Sums of squares for a spin-½ chain with XXX, YYZ and XX terms

Each site n ∈ ℤ has a spin ½, with Pauli matrices Xₙ, Yₙ, Zₙ, and

H = Σₙ [XₙXₙ₊₁Xₙ₊₂ + YₙYₙ₊₁Zₙ₊₂ + 2 XₙXₙ₊₁].

Bound the ground-state energy per site, e, by writing H as a constant plus squares.

Bounds are rounded outwards (lower ones down, upper ones up), but values after ≈ are rounded to the nearest. Gaps come from the printed numbers.

Term by term, e ≥ −4. Anticommuting terms do better, with a term shared among its translates where that helps: (X₁X₂X₃ + 0.5Y₁Y₂Z₃ + 0.5Y₃Y₄Z₅)² = 1.5, which leaves 2X₁X₂, so e ≥ −2 − √1.5 ≥ −3.225.

A square A†A has a nonnegative mean, and a Pauli string's lies in [−1, 1]. Write ≃ for equality once summed over translates.
A = 5 − 3X₁ + 5X₁X₂ has A†A = 59 − 30X₁ − 30X₂ + 50X₁X₂ ≃ 59 − 60X₁ + 50X₁X₂.
B = 5 + 3X₂X₃ + 2X₁X₂X₃ + 2Y₃Y₄Z₅ has B†B = 42 + 12X₁ + 30X₂X₃ + 20X₁X₂X₃ + 20Y₃Y₄Z₅ ≃ 42 + 12X₁ + 30X₁X₂ + 20X₁X₂X₃ + 20Y₁Y₂Z₃.
The summand of H is then ≃ 0.01 A†A + 0.05 B†B − 2.69, so e ≥ −2.69.

A better choice:
C = 9 + 6X₂X₃ + 3X₁X₂X₃ + 5Y₃Y₄Z₅ has C†C = 151 + 36X₁ + 108X₂X₃ + 54X₁X₂X₃ + 90Y₃Y₄Z₅ ≃ 151 + 36X₁ + 108X₁X₂ + 54X₁X₂X₃ + 90Y₁Y₂Z₃.
D = 2 − X₂ + X₁X₂ + X₂X₃ + X₁X₂X₃ has D†D = 8 − 4X₂ + 4X₁X₂ + 4X₂X₃ + 4X₁X₂X₃ ≃ 8 − 4X₁ + 8X₁X₂ + 4X₁X₂X₃.
The summand of H is then ≃ (1/90) C†C + (1/10) D†D − 223/90, so e ≥ −223/90 ≈ −2.4778.

A better choice:
E = 5 − 2X₂ + 7X₁X₂ − 3X₃X₄ − 2X₂X₃X₄ − 6Y₂Z₃Y₄ + 4iZ₂Y₃Z₄ has E†E = 143 − 28X₁ − 8X₂ + 70X₁X₂ − 22X₃X₄ + 40X₂X₃X₄ + 20Y₂Y₃Z₄ − 76Y₂Z₃Y₄ − 28X₁X₃X₄ − 42X₁X₂X₃X₄ + 56X₁Y₂Y₃Z₄ ≃ 143 − 36X₁ + 48X₁X₂ + 40X₁X₂X₃ + 20Y₁Y₂Z₃ − 76Y₁Z₂Y₃ − 28X₁X₃X₄ − 42X₁X₂X₃X₄ + 56X₁Y₂Y₃Z₄.
F = 5 + X₁ + X₂ − X₁X₂ + 6X₃X₄ − 3iY₁Z₂Z₃ + 4Z₁Z₂Z₃ has F†F = 89 − 16X₁ + 8X₂ − 8X₁X₂ + 60X₃X₄ + 2Y₁Y₂Z₃ + 46Z₁Z₂Z₃ + 12X₂X₃X₄ + 12X₁X₃X₄ − 12X₁X₂X₃X₄ − 36Y₁Z₂Y₃X₄ ≃ 89 − 8X₁ + 52X₁X₂ + 12X₁X₂X₃ + 2Y₁Y₂Z₃ + 46Z₁Z₂Z₃ + 12X₁X₃X₄ − 12X₁X₂X₃X₄ − 36Y₁Z₂Y₃X₄.
G = 10 − X₁ − 3X₂ + 9X₃X₄ − 6Y₁Z₂Y₃ − 5iY₁Z₂Z₃ − 2iZ₂Y₃Z₄ has G†G = 256 − 20X₁ − 60X₂ − 60X₃ + 6X₁X₂ + 180X₃X₄ + 30Y₁Y₂Z₃ − 120Y₁Z₂Y₃ − 10Z₁Z₂Z₃ − 54X₂X₃X₄ + 12Y₂Y₃Z₄ − 18X₁X₃X₄ − 90Y₁Z₂Y₃X₄ ≃ 256 − 140X₁ + 186X₁X₂ − 54X₁X₂X₃ + 42Y₁Y₂Z₃ − 120Y₁Z₂Y₃ − 10Z₁Z₂Z₃ − 18X₁X₃X₄ − 90Y₁Z₂Y₃X₄.
J = 2 + 4X₁ + 12X₂ − 3X₁X₂ + 5X₃X₄ + 3iY₁Z₂Z₃ + 6X₂X₃X₄ + 3iZ₂Y₃Z₄ has J†J = 252 − 56X₁ + 84X₂ + 84X₁X₂ + 164X₃X₄ + 72Y₁Y₂Z₃ − 24Z₁Z₂Z₃ + 144X₂X₃X₄ + 72Y₂Y₃Z₄ + 36Y₂Z₃Y₄ + 4X₁X₃X₄ + 18X₁X₂X₃X₄ − 18X₁Y₂Y₃Z₄ + 30Y₁Z₂Y₃X₄ ≃ 252 + 28X₁ + 248X₁X₂ + 144X₁X₂X₃ + 144Y₁Y₂Z₃ + 36Y₁Z₂Y₃ − 24Z₁Z₂Z₃ + 4X₁X₃X₄ + 18X₁X₂X₃X₄ − 18X₁Y₂Y₃Z₄ + 30Y₁Z₂Y₃X₄.
The summand of H is then ≃ 0.0018 E†E + 0.0035 F†F + 0.00073 G†G + 0.00644 J†J − 2.37866 + 0.01468 X₁ − 0.0013 X₁X₂ − 0.00194 X₁X₂X₃ − 0.00102 Y₁Y₂Z₃ − 0.00744 Y₁Z₂Y₃ + 0.00086 Z₁Z₂Z₃ − 0.00422 X₁X₃X₄ + 0.00168 X₁X₂X₃X₄ + 0.01512 X₁Y₂Y₃Z₄ − 0.0015 Y₁Z₂Y₃X₄, so e ≥ −2.42842, after subtracting the sizes of the leftover strings.

Matrix-product states of bond dimension χ give e ≤ −2.155 (χ = 2), −2.193 (χ = 4), −2.196 (χ = 8) and −2.197 (χ = 16 to 32). From its unrounded means, the best has ⟨E†E⟩ = 21.5, ⟨F†F⟩ = 13, ⟨G†G⟩ = 36 and ⟨J†J⟩ = 11.2. With their weights these contribute 0.039 + 0.046 + 0.026 + 0.072 = 0.183 to its excess of about 0.231 over −2.42842, and the leftover strings the rest. The best product state found has −2.000, which puts the correlation energy at about 0.197. Gaps to −2.197 below are fractions of that.

A semidefinite program finds the best squares built from all strings, of limited length, in a window of sites, with leftover terms of H bounded by their size:

most factors | most sites spanned | window | strings | e ≥ | gap | time
1 | 1 | 4 | 13 | −4 | 915% | 0.02 s
1 | 1 | 12 | 37 | −4 | 915% | 0.02 s
2 | 2 | 4 | 40 | −2.605 | 207% | 0.03 s
2 | 2 | 10 | 112 | −2.546 | 177% | 0.07 s
2 | 3 | 6 | 100 | −2.333 | 69% | 0.06 s
3 | 3 | 4 | 112 | −2.341 | 73% | 0.05 s
3 | 3 | 6 | 208 | −2.319 | 62% | 0.2 s
2 | 3 | 10 | 184 | −2.313 | 59% | 0.2 s
3 | 3 | 8 | 304 | −2.252 | 28% | 0.7 s
3 | 3 | 12 | 496 | −2.243 | 23% | 5 s
3 | 4 | 6 | 397 | −2.319 | 62% | 0.6 s
4 | 4 | 6 | 640 | −2.319 | 62% | 2 s

So −2.243 ≤ e ≤ −2.197. The lower bound comes from the row (3, 3, 12), by a separate certificate that is not printed. The row (2, 3, 10) falls from −2.313 to −2.328 when the squares may not use Yₙ anywhere, −2.326 without Zₙ, −2.32101 without XₙZₙ₊₁, −2.321 without YₙXₙ₊₁, −2.319 without ZₙXₙ₊₁, −2.319 without XₙYₙ₊₁, −2.317 without YₙXₙ₊₂ and −2.315 without XₙZₙ₊₂. Other strings, which it uses no more than these, were not tested.

uncertified mean | best row's optimum | trial state
XₙXₙ₊₁Xₙ₊₂ | −0.247 | −0.209
YₙYₙ₊₁Zₙ₊₂ | −0.367 | −0.313
XₙXₙ₊₁ | −0.814 | −0.837
Xₙ | 0.083 | 0.072
YₙZₙ₊₁Yₙ₊₂ | 0.353 | 0.307
ZₙZₙ₊₁Zₙ₊₂ | −0.352 | −0.307
XₙXₙ₊₂Xₙ₊₃ | 0.082 | 0.066
XₙXₙ₊₁Xₙ₊₂Xₙ₊₃ | 0.615 | 0.677
XₙYₙ₊₁Yₙ₊₂Zₙ₊₃ | −0.244 | −0.188